Kerr modes with frequency doubling on two triangles that share a side

The a are boson annihilation operators, with no limit on the numbers n = a†a. Enclose the lowest eigenvalue E₀ of
  (a) H = 2a₁†²a₁² + 3a₂†²a₂² + 3a₃†²a₃² + 2a₄†²a₄² − (3a₂ + 3a₃ + 3a₂†²a₁ + 3a₃†²a₁ + a₃†²a₂ + 3a₄†²a₂ + 3a₄†²a₃ + h.c.)
  (b) H = 2a₁†a₁ + 2a₂†a₂ + 2a₃†a₃ + 2a₄†a₄ + 3a₁†²a₁² + a₂†²a₂² + a₃†²a₃² + 3a₄†²a₄² − (8a₁ + 3a₂ + 3a₃ + 8a₄ + a₂†²a₁ + a₃†²a₁ + 2a₃†²a₂ + a₄†²a₂ + a₄†²a₃ + h.c.)
  (c) H = −8a₂†a₂ − 8a₃†a₃ + 3a₁†²a₁² + 3a₂†²a₂² + 3a₃†²a₃² + 3a₄†²a₄² − (6a₂ + 6a₃ + a₂†²a₁ + a₃†²a₁ + 4a₃†²a₂ + a₄†²a₂ + a₄†²a₃ + h.c.)
  (d) H = −2a₁†a₁ − 8a₂†a₂ − 8a₃†a₃ − 2a₄†a₄ + 3a₁†²a₁² + a₂†²a₂² + a₃†²a₃² + 3a₄†²a₄² − (8a₂ + 8a₃ + 2a₂†²a₁ + 2a₃†²a₁ + 3a₃†²a₂ + 2a₄†²a₂ + 2a₄†²a₃ + h.c.)

Bounds are rounded outwards (lower ones down, upper ones up). Percentages come from the rounded numbers as printed.

(a) With |A|² = A†A, put each term that changes the n's into a square:
  (3/2)|2a₁ − a₂²|² = 6a₁†a₁ + (3/2)a₂†²a₂² − (3a₂†²a₁ + h.c.)
  (3/2)|2a₁ − a₃²|² = 6a₁†a₁ + (3/2)a₃†²a₃² − (3a₃†²a₁ + h.c.)
  (1/2)|2a₂ − a₃²|² = 2a₂†a₂ + (1/2)a₃†²a₃² − (a₃†²a₂ + h.c.)
  |3a₂ − a₄²|² = 9a₂†a₂ + a₄†²a₄² − (3a₄†²a₂ + h.c.)
  |3a₃ − a₄²|² = 9a₃†a₃ + a₄†²a₄² − (3a₄†²a₃ + h.c.)
  (3/2)|−2 + a₂|² = 6 + (3/2)a₂†a₂ − (3a₂ + h.c.)
  (3/10)|−5 + 2a₃|² = 15/2 + (6/5)a₃†a₃ − (3a₃ + h.c.)
Since a†²a² = n(n − 1), what is left is −27/2 and a function of each whole number n:
  2n₁(n₁ − 1) − 12n₁ ≥ −24, at n₁ = 3
  (3/2)n₂(n₂ − 1) − (25/2)n₂ ≥ −65/2, at n₂ = 5
  n₃(n₃ − 1) − (51/5)n₃ ≥ −156/5, at n₃ = 6
  nothing on site 4
The squares are nonnegative, so adding all this gives E₀ ≥ −506/5 = −101.2.

For an upper bound, take coherent states with α = (1.8, 2, 2, 2.4), which replace each a and a† by its α. Then ⟨H⟩ = 2·10.4976 + 3·16 + 3·16 + 2·33.1776 − 6·2 − 6·2 − 6·7.2 − 6·7.2 − 2·8 − 6·11.52 − 6·11.52 = −81.2896.

Hence −101.2 ≤ E₀ ≤ −81.2896, a gap of 24% of the trial energy's depth below the vacuum (at 0).

(b) Take
  (1/3)|3a₁ − a₂²|² = 3a₁†a₁ + (1/3)a₂†²a₂² − (a₂†²a₁ + h.c.)
  (1/3)|3a₁ − a₃²|² = 3a₁†a₁ + (1/3)a₃†²a₃² − (a₃†²a₁ + h.c.)
  (2/3)|3a₂ − a₃²|² = 6a₂†a₂ + (2/3)a₃†²a₃² − (2a₃†²a₂ + h.c.)
  |a₂ − a₄²|² = a₂†a₂ + a₄†²a₄² − (a₄†²a₂ + h.c.)
  (1/20)|4a₃ − 5a₄²|² = (4/5)a₃†a₃ + (5/4)a₄†²a₄² − (a₄†²a₃ + h.c.)
  (4/3)|−3 + 2a₁|² = 12 + (16/3)a₁†a₁ − (8a₁ + h.c.)
  (3/2)|−2 + a₂|² = 6 + (3/2)a₂†a₂ − (3a₂ + h.c.)
  (3/10)|−5 + 2a₃|² = 15/2 + (6/5)a₃†a₃ − (3a₃ + h.c.)
  (4/3)|−3 + 2a₄|² = 12 + (16/3)a₄†a₄ − (8a₄ + h.c.)
What is left is −75/2 and
  3n₁(n₁ − 1) − (28/3)n₁ ≥ −38/3, at n₁ = 2
  (2/3)n₂(n₂ − 1) − (13/2)n₂ ≥ −115/6, at n₂ = 5
  nothing on site 3
  (3/4)n₄(n₄ − 1) − (10/3)n₄ ≥ −11/2, at n₄ = 3
So E₀ ≥ −449/6 ≥ −74.8334.

For an upper bound, take coherent states with α = (1.4, 2, 2.4, 1.4). Then ⟨H⟩ = 2·1.96 + 2·4 + 2·5.76 + 2·1.96 + 3·3.8416 + 16 + 33.1776 + 3·3.8416 − 16·1.4 − 6·2 − 6·2.4 − 16·1.4 − 2·5.6 − 2·8.064 − 4·11.52 − 2·3.92 − 2·4.704 = −62.2688.

Hence −74.8334 ≤ E₀ ≤ −62.2688, a gap of 20% of the trial energy's depth below the vacuum (at 0).

(c) Take
  (1/3)|3a₁ − a₂²|² = 3a₁†a₁ + (1/3)a₂†²a₂² − (a₂†²a₁ + h.c.)
  (1/3)|3a₁ − a₃²|² = 3a₁†a₁ + (1/3)a₃†²a₃² − (a₃†²a₁ + h.c.)
  (4/3)|3a₂ − a₃²|² = 12a₂†a₂ + (4/3)a₃†²a₃² − (4a₃†²a₂ + h.c.)
  (1/6)|2a₂ − 3a₄²|² = (2/3)a₂†a₂ + (3/2)a₄†²a₄² − (a₄†²a₂ + h.c.)
  (1/6)|2a₃ − 3a₄²|² = (2/3)a₃†a₃ + (3/2)a₄†²a₄² − (a₄†²a₃ + h.c.)
  3|−2 + a₂|² = 12 + 3a₂†a₂ − (6a₂ + h.c.)
  3|−2 + a₃|² = 12 + 3a₃†a₃ − (6a₃ + h.c.)
What is left is −24 and
  3n₁(n₁ − 1) − 6n₁ ≥ −6, at n₁ = 1
  (8/3)n₂(n₂ − 1) − (71/3)n₂ ≥ −65, at n₂ = 5
  (4/3)n₃(n₃ − 1) − (35/3)n₃ ≥ −95/3, at n₃ = 5
  nothing on site 4
So E₀ ≥ −380/3 ≥ −126.6667.

For an upper bound, take coherent states with α = (1.2, 2, 2.2, 1.2). Then ⟨H⟩ = −8·4 − 8·4.84 + 3·2.0736 + 3·16 + 3·23.4256 + 3·2.0736 − 12·2 − 12·2.2 − 2·4.8 − 2·5.808 − 8·9.68 − 2·2.88 − 2·3.168 = −101.1536.

Hence −126.6667 ≤ E₀ ≤ −101.1536, a gap of 25% of the trial energy's depth below the vacuum (at 0).

(d) Take
  (1/3)|6a₁ − a₂²|² = 12a₁†a₁ + (1/3)a₂†²a₂² − (2a₂†²a₁ + h.c.)
  (1/3)|6a₁ − a₃²|² = 12a₁†a₁ + (1/3)a₃†²a₃² − (2a₃†²a₁ + h.c.)
  (1/2)|6a₂ − a₃²|² = 18a₂†a₂ + (1/2)a₃†²a₃² − (3a₃†²a₂ + h.c.)
  (1/3)|3a₂ − 2a₄²|² = 3a₂†a₂ + (4/3)a₄†²a₄² − (2a₄†²a₂ + h.c.)
  (1/6)|4a₃ − 3a₄²|² = (8/3)a₃†a₃ + (3/2)a₄†²a₄² − (2a₄†²a₃ + h.c.)
  (8/5)|−5 + a₂|² = 40 + (8/5)a₂†a₂ − (8a₂ + h.c.)
  (4/3)|−6 + a₃|² = 48 + (4/3)a₃†a₃ − (8a₃ + h.c.)
What is left is −88 and
  3n₁(n₁ − 1) − 26n₁ ≥ −70, at n₁ = 5
  (2/3)n₂(n₂ − 1) − (153/5)n₂ ≥ −5497/15, at n₂ = 23
  (1/6)n₃(n₃ − 1) − 12n₃ ≥ −222, at n₃ = 36
  (1/6)n₄(n₄ − 1) − 2n₄ ≥ −7, at n₄ = 6
So E₀ ≥ −753.4667.

For an upper bound, take coherent states with α = (2.5, 4.5, 5, 2.5). Then ⟨H⟩ = −2·6.25 − 8·20.25 − 8·25 − 2·6.25 + 3·39.0625 + 410.0625 + 625 + 3·39.0625 − 16·4.5 − 16·5 − 4·50.625 − 4·62.5 − 6·112.5 − 4·28.125 − 4·31.25 = −634.5625.

Hence −753.4667 ≤ E₀ ≤ −634.5625, a gap of 19% of the trial energy's depth below the vacuum (at 0).